The order of the low levels of BeHeH⁵⁺ (line, R = 0.6 bohr)

Two electrons move in the continuum around fixed nuclei: Be, He and H lie on a line in that order, with spacing R, where R = 0.6. In atomic units Ĥ = h₁ + h₂ + 1/r₁₂, with h = −∇²/2 − 4/r_Be − 2/r_He − 1/r_H. Energies omit the nuclear repulsion, 2/0.6 + 8/0.6 + 4/1.2 = 20. The point group is C∞v, of whose rotations about the z axis only multiples of 45° are used to sort the states. Levels are numbered 1¹Σ⁺, 2¹Σ⁺, … in each sector. How much of their order can be proved?

Bounds are rounded outwards (lower ones down, upper ones up). Gaps come from the printed numbers.

The states of h below −1.96 are counted by the eigenvalues above 1 of its Birman–Schwinger kernel. Expanding that in 1518 Sturmians, with a bound on the rest, shows that eigenvalue number 15 is at most 0.943, so there are only 14: 6×σ + 3×π + δ. Gaussian orbitals |i⟩ approximate those, and 5×σ + 3×π + δ more allow for correlation. Bounds on their residuals prove h ≥ Σ eᵢ|i⟩⟨i| − 1.96(1 − P), where P projects on all 27. These are the main ones used below, with their radius about the centre of charge, their mean inverse distance from each kind of centre (which shows where they sit) and their e:

orbital | √⟨r²⟩ | ⟨1/r_Be⟩ | ⟨1/r_He⟩ | ⟨1/r_H⟩ | e
1σ | 0.491 | 3.86 | 1.99 | 0.94 | −12.415
2σ | 0.742 | 1.73 | 2.35 | 1.69 | −7.047
1π | 0.996 | 1.28 | 1.22 | 0.86 | −4.835
3σ | 1.35 | 1.14 | 0.99 | 0.73 | −4.173
4σ | 1.5 | 0.98 | 1.01 | 1.25 | −3.240
5σ | 1.8 | 0.77 | 0.83 | 0.71 | −2.829
2π | 1.6 | 0.78 | 0.79 | 0.79 | −2.761

Without repulsion a configuration has its bare energy, the sum of its e. A state with an electron outside P is only known to lie above −12.415 − 1.96 = −14.375, a ceiling on every bound from these orbitals. Bazley's projection restores part of the repulsion: by Cauchy–Schwarz, 1/r₁₂ is at least the operator that is (Q r₁₂ Q)⁻¹ on a set Q of configurations and 0 elsewhere, so that replacement lowers every level. Here Q holds all 729 products, and the true Ĥ in the same space gives upper bounds (15 s). Each gap is relative to the level's distance below the one-electron ion at −12.414.

level | leading configuration (uncertified) | its bare energy | lower | upper | gap
1¹Σ⁺ | (1σ)² 98% | −12.415 − 12.415 = −24.830 | −22.667 | −22.502 | 1.6%
1³Σ⁺ | 1σ 2σ 99% | −12.415 − 7.047 = −19.462 | −18.294 | −18.276 | 0.31%
2¹Σ⁺ | 1σ 2σ 96% | −12.415 − 7.047 = −19.462 | −17.887 | −17.780 | 2.0%
1³Π | 1σ 1π 98% | −12.415 − 4.835 = −17.250 | −16.187 | −16.169 | 0.48%
1¹Π | 1σ 1π 96% | −12.415 − 4.835 = −17.250 | −16.047 | −16.000 | 1.3%
2³Σ⁺ | 1σ 3σ 98% | −12.415 − 4.173 = −16.588 | −15.712 | −15.696 | 0.49%
3¹Σ⁺ | 1σ 3σ 95% | −12.415 − 4.173 = −16.588 | −15.596 | −15.545 | 1.6%
3³Σ⁺ | 1σ 4σ 96% | −12.415 − 3.240 = −15.655 | −14.905 | −14.873 | 1.3%
4¹Σ⁺ | 1σ 4σ 96% | −12.415 − 3.240 = −15.655 | −14.811 | −14.731 | 3.5%
4³Σ⁺ | 1σ 5σ 97% | −12.415 − 2.829 = −15.244 | −14.570 | −14.524 | 2.2%
5¹Σ⁺ | 1σ 5σ 98% | −12.415 − 2.829 = −15.244 | −14.554 | −14.494 | 2.9%
2³Π | 1σ 2π 99% | −12.415 − 2.761 = −15.176 | −14.485 | −14.438 | 2.3%
2¹Π | 1σ 2π 98% | −12.415 − 2.761 = −15.176 | −14.471 | −14.414 | 2.9%

The same calculation puts every other level at −14.375 or above, so exactly 5·1 + 2·2 + 4·3 + 2·6 = 33 states lie lower, counting each level's spin and spatial degeneracy. The proved order is 1¹Σ⁺ < 1³Σ⁺ < 2¹Σ⁺ < 1³Π < 1¹Π < 2³Σ⁺ < 3¹Σ⁺ < 3³Σ⁺ < 4¹Σ⁺ < {4³Σ⁺, 5¹Σ⁺} < {2³Π, 2¹Π}, with overlapping enclosures in braces.

Separate Temple–Lehmann bounds with correlated Gaussians narrow 1¹Σ⁺ to [−22.5112637, −22.5112477], 1³Σ⁺ to [−18.278659, −18.278524], 2¹Σ⁺ to [−17.79268, −17.79204] and 1³Π to [−16.172390, −16.171935].

Where one configuration makes up at least half of both a triplet and a singlet of the same symmetry, the best of these enclosures test Hund's rule. The means are those of the pure configuration in each spin:

configuration | levels | ⟨r₁₂⟩ | ⟨1/r₁₂⟩ | singlet − triplet | lower level
1σ 2σ | 1³Σ⁺, 2¹Σ⁺ | 0.957, 0.790 | 1.22, 1.79 | [0.485844, 0.486619] | triplet
1σ 1π | 1³Π, 1¹Π | 1.05, 0.962 | 1.12, 1.36 | [0.124935, 0.172390] | triplet
1σ 3σ | 2³Σ⁺, 3¹Σ⁺ | 1.28, 1.25 | 0.922, 1.12 | [0.100, 0.167] | triplet
1σ 4σ | 3³Σ⁺, 4¹Σ⁺ | 1.53, 1.51 | 0.810, 0.948 | [0.062, 0.174] | triplet
1σ 5σ | 4³Σ⁺, 5¹Σ⁺ | 1.67, 1.67 | 0.719, 0.761 | [−0.030, 0.076] | undecided
1σ 2π | 2³Π, 2¹Π | 1.59, 1.58 | 0.750, 0.784 | [−0.033, 0.071] | undecided